Temple and Schur bounds for Fe₃Ni as a sulfide-bridged cubane

Sites 1, 3 are Fe²⁺ (s = 2); site 2 is Fe³⁺ (s = 5/2); site 4 is Ni²⁺ (s = 1). H = Σ J Sᵢ·Sⱼ over 6 bonds (model values, cm⁻¹):
J = 200 on 2–4
J = 150 on 1–2, 2–3
J = 100 on 1–4, 3–4
J = 60 on 1–3
Bound E(S), the lowest energy of total spin S, and find the ground state's spin.

Bounds are rounded outwards (lower ones down, upper ones up), and the squared elements w and the terms of Schur's sum are rounded up. Errors and differences come from the printed numbers.

With S(…) summing spins, H is H₀ = 60 S₁·S₃ + 100 S(1,3)·S₄ + 150 S(1,3,4)·S₂ plus V = 50 S₂·S₄. If S(1,3) and S(1,3,4) have spins a and b, H₀ has Kambe's levels ε = −20 a(a+1) − 25 b(b+1) + 75 S(S+1) − 1116.25. Also 50 S₂·S₄ ≥ −50×1×(5/2 + 1) = −175.

By Weyl, a sector's nth level is at least its nth ε − 175; ρ is this bound for n = 2. Its first Kambe state has ⟨H⟩ = η ≥ E, where each bond of V adds J × projection factors × the dot product of the groups it joins. V's squared elements w to other states follow from 6j symbols, and only nonzero ones are listed. Temple gives E ≥ η − Σw/(ρ − η) if η < ρ. The Schur complement gives E ≥ L if L < ρ and Σ w/(ε − 175 − L) ≤ η − L.

S = 3/2, 11 multiplets: (a, b) = (4, 4) at ε = −1735, (3, 4) at −1575, (4, 3) at −1535, (3, 3) at −1375, …
  η = −1735 + 50×(1/20)×(−25/2) = −1766.25, and ρ = −1750.
  To (4, 3) at −1535: w = 50²×75/64 < 2930
  Temple: E ≥ −1766.25 − 2930/16.25 ≥ −1946.56, worse than Weyl's −1910.
  Schur: L = −1799.13 works, as 2930/89.13 ≤ 32.874 ≤ 32.88.

S = 5/2, 13 multiplets: (a, b) = (4, 5) at ε = −1610, (4, 4) at −1360, (3, 4) at −1200, (4, 3) at −1160, …
  η = −1610 + 50×(1/5)×(−15) = −1760, and ρ = −1535.
  To (4, 4) at −1360: w = 50²×11/9 < 3056
  Temple: E ≥ −1760 − 3056/225 ≥ −1773.59.
  Schur: L = −1772.85 works, as 3056/237.85 ≤ 12.849 ≤ 12.85.

S = 1/2, 6 multiplets: (a, b) = (4, 3) at ε = −1760, (3, 3) at −1600, (2, 3) at −1480, (3, 2) at −1450, …
  η = −1760 + 50×(−1/4)×(−10) = −1635, and ρ = −1775.
  Every w vanishes, so η is a level, but only E ≥ ρ follows.

Diagonalization certifies −1774.7181 ≤ E(3/2) ≤ −1774.7180. Errors from that upper end, relative to η − E ≈ −1766.25 + 1774.718 = 8.468, with Schur and Ritz keeping the lowest Kambe states exactly:
  Weyl: ≥ −1910 (1598%)
  Temple: ≥ −1946.56 (2029%)
  1 to 2 states: ≥ −1799.13 (288%), ≤ −1766.25 (100%)
  3 states: ≥ −1774.7181 (<0.01%), ≤ −1774.7180 (<0.01%)
Second-order perturbation theory, −1766.25 − 2930/200 ≈ −1780.90, is too low by 73% of η − E.

For other spins Weyl gives E(7/2) ≥ −1260 from (4, 5), E(9/2) ≥ −585 from (4, 5), E(11/2) ≥ 240 from (4, 5), and no less for the rest. That leaves S = 1/2 and 3/2 open. With every sector diagonalized, E(3/2) ≤ −1774.718 and any other spin has E ≥ −1768.192, so 3/2 is lowest, by at least 6.526 cm⁻¹.